Bazley's bounds for two anyons with statistics parameter 3/4 in a trap, with dipolar repulsion

Two anyons in a plane gain the phase exp(iπα), α = 3/4, on exchange, and their wavefunction vanishes at contact. They have H = ½(p₁² + p₂² + r₁² + r₂²) + V in oscillator units, with V = 30/r³ at distance r. E is the lowest level with relative angular momentum −2 + α and an unexcited centre of mass.

Bounds are rounded outwards (lower ones down, upper ones up). Gaps and other percentages come from the printed numbers.

Write the state as f(r) times the free r^(5/4) exp(−r²/4). On f, H = 13/4 + K + V, and means ⟨…⟩ have the weight r^(7/2) exp(−r²/2). Here Krᵏ = k rᵏ − k(k + 5/2) rᵏ⁻², so Kr² = −9 + 2r². ⟨Krᵏ⟩ = 0 and ⟨r⟩ = μ = √2 Γ(11/4)/Γ(9/4) ≈ 2.007553 give ⟨r⁻³⟩ = (4/21)μ, ⟨r⁻¹⟩ = (2/7)μ, ⟨r²⟩ = 9/2, ⟨r³⟩ = (11/2)μ, ⟨r⁴⟩ = 117/4, ⟨r⁵⟩ = (165/4)μ and ⟨r⁷⟩ = (3135/8)μ.

K has eigenfunctions f₀ = 1 and f₁ = 1 − (2/9)r², at 0 and 2, and ⟨f₁²⟩ = ⟨1 − (4/9)r² + (4/81)r⁴⟩ = 1 − 2 + 13/9 = 4/9. If P projects on the first n, Schwarz's inequality gives Bazley's V ≥ P(PV⁻¹P)⁻¹P. K plus this smaller operator is an n × n matrix with all other levels untouched, so its levels are lower bounds. V⁻¹ = r³/30 needs
⟨f₀|r³|f₀⟩ = ⟨r³⟩ = (11/2)μ
⟨f₀|r³|f₁⟩ = ⟨r³ − (2/9)r⁵⟩ = (11/2)μ − (55/6)μ = −(11/3)μ
⟨f₁|r³|f₁⟩ = ⟨r³ − (4/9)r⁵ + (4/81)r⁷⟩ = (11/2)μ − (55/3)μ + (1045/54)μ = (176/27)μ.
Normalized, V⁻¹ ≈ [[0.3681, −0.3681], [−0.3681, 0.9815]], which is inverted before rounding.
n = 1 gives the level 30/((11/2)μ) ≈ 2.717, but f₁ stays at 2, so only E − 13/4 ≥ 2.
For n = 2, inverting and adding K gives [[4.347, 1.630], [1.630, 3.630]], with lowest eigenvalue 3.9885 − √(0.3585² + 1.630²) ≈ 2.320 < 4, so E − 13/4 ≥ 2.319.

From above, ⟨1/r³ − (2/9)/r⟩ = (4/21)μ − (4/63)μ = (8/63)μ and ⟨1/r³ − (4/9)/r + (4/81)r⟩ = (4/21)μ − (8/63)μ + (4/81)μ = (64/567)μ give the Ritz matrix [[11.472, 11.472], [11.472, 17.296]], with lowest eigenvalue 14.384 − √(2.912² + 11.472²) ≈ 2.548. Here are the bounds on E − 13/4, with gaps relative to V's shift of this level, about 2.38.
n | lower | upper | gap
1 | 2.000 | 11.472 | 398%
2 | 2.319 | 2.549 | 9.7%
4 | 2.372 | 2.385 | 0.55%
8 | 2.37879 | 2.37909 | 0.013%
16 | 2.3790255 | 2.3790303 | 0.00020%
32 | 2.37902624 | 2.37902685 | 2.6×10⁻⁵%
The last step divides the gap by 0.00020/(2.6×10⁻⁵) ≈ 7.7, and 47% of the rest is the lower bound's, measured from the middle of the final enclosure. Inner projections and Rayleigh–Ritz on 16 powers of r, odd ones included (0.099 s), give 2.3790265249 ≤ E − 13/4 ≤ 2.3790265325. Altogether 5.6290265249 ≤ E ≤ 5.6290265325.